Two qubits with ZZ coupling, and two modes with longitudinal and rotating-wave coupling

With Pauli matrices X, Y, Z and untruncated oscillators a and b, in units of a's quantum,
H = 0.25Z₁Z₂ + a†a + 0.5b†b + 0.6Z₁(a + a†) + [(0.3X₂ − 0.3iY₂)b† + h.c.].
Bound the ground energy E from below, by sums of squares and by constraints on the ground state's moments.

Bounds are rounded outwards (lower ones down, upper ones up). Gaps and percentages come from the printed numbers.

H is real and commutes with Z₁ and Z₂(−1)^(b†b). A Ritz state with up to 8 quanta gives E ≤ −0.89102495, which is S ≈ 0.641 below the uncoupled level at −0.250. Dropping the squares A†A with A = 0.6Z₁ + a and 0.5A†A with A = 0.6X₂ − 0.6iY₂ + b leaves −0.72 − 0.36Z₂ + 0.25Z₁Z₂, so E ≥ −1.3300, a gap of 0.68 S.

Any other squares A†A may be dropped too, if what remains acts on the qubits alone. Letting A combine a, a†, b, b† and qubit operators of the same symmetry gives −0.9701, closing 82% of that gap. Further terms in A, the best pair first, with the runners-up in brackets:
Z₂b and Z₂b†: −0.89102497, 99.999995% closed (in their place, the pair with Z₁Z₂b would reach about −0.90835640 and that with Z₁Z₂a −0.96999939).

Pruned and rounded, such a certificate is H = R + Σ Qᵢⱼvᵢ†vⱼ, with Q positive semidefinite and given by its lower triangle:
v = (Z₁, a),
Q = [0.36; 0.6, 1].
v = (X₂, iY₂, Z₁X₂, b, b†, Z₂b, Z₂b†),
Q = [0.057; 0.048, 0.294; −0.019, −0.12, 0.058; 0.029, −0.134, 0.046, 0.207; 0.029, 0.108, −0.046, −0.035, 0.043; −0.029, 0.134, −0.046, −0.043, 0.035, 0.207; 0.029, 0.108, −0.046, −0.035, 0.043, 0.035, 0.043].
Expanding reproduces H's terms with oscillators, here up to adjoints:
Z₁a: 0.6
X₂b: 0.029 + 0.029 + 0.134 + 0.108 = 0.3
iY₂b: 0.029 + 0.029 + 0.134 + 0.108 = 0.3
a†a: 1
b†b: 0.207 + 0.043 + 0.207 + 0.043 = 0.5
Z₁X₂b: 0.046 − 0.046 = 0
iZ₁Y₂b: 0.046 − 0.046 = 0
b²: −0.035 + 0.035 = 0
Z₂b²: −0.035 + 0.035 = 0
Z₂b†b: −2·0.043 + 2·0.043 = 0
What remains is R = −0.855 + 0.038Z₁ + 0.01Z₂ + 0.01Z₁Z₂, whose lowest eigenvalue gives E ≥ −0.893. This short version closes 99.6% of the first gap.

Allowing every A that is linear in the oscillators is the same as minimizing ⟨H⟩ over moments of degree 2 with all ⟨A†A⟩ ≥ 0, and gives −0.89102497. An eigenstate also has ⟨[H, O]⟩ = 0.
A ground state has ⟨O†[H, O]⟩ ≥ 0 as well, since O cannot lower its energy. The cases that limit the fourth moments are
O = a²: ⟨1.2Z₁a†²a + 2a†²a²⟩ ≤ 0.
O = ab: ⟨0.3X₂a†b†a − 0.3iY₂a†b†a + 0.6Z₁a†b†b + 1.5a†b†ab⟩ ≤ 0.
O = b²: ⟨0.6X₂b†²b − 0.6iY₂b†²b + b†²b²⟩ ≤ 0.

With O running over the products whose commutator fits the degree, and ⟨Oᵢ†[H, Oⱼ]⟩ a positive matrix, these constraints leave the bound at −0.89102497, a gap of 3.1e-8 S, both at degree 2 (35 moments, 50 ms) and at degree 4 (151 moments, 0.2 s). The solver's residuals are bounded with the ground state's ‖aᵏψ‖ ≤ 0.6ᵏ and ‖bᵏψ‖ ≤ 1.2ᵏ, which follow from taking those powers for O. Maximizing ⟨H⟩ under all the constraints gives E ≤ −0.64 with no trial state.

With ⟨H⟩ held below the Ritz bound, the squares and commutators of degree 4, with the limits on fourth moments, enclose these moments of the equal mixture of ground states:
moment | optimum with squares of degree 2 (uncertified) | proved
⟨Z₁Z₂⟩ | −0.640 | [−0.6402, −0.6401]
⟨Z₁a⟩ | −0.600 | [−0.6001, −0.5999]
⟨X₂b⟩ | −0.384 | [−0.3842, −0.3841]
⟨iY₂b⟩ | −0.384 | [−0.3842, −0.3841]
⟨a²⟩ | 0.360 | [0.3599, 0.3601]
⟨a†a⟩ | 0.360 | [0.3599, 0.3601]
⟨b†b⟩ | 0.180 | [0.1799, 0.1800]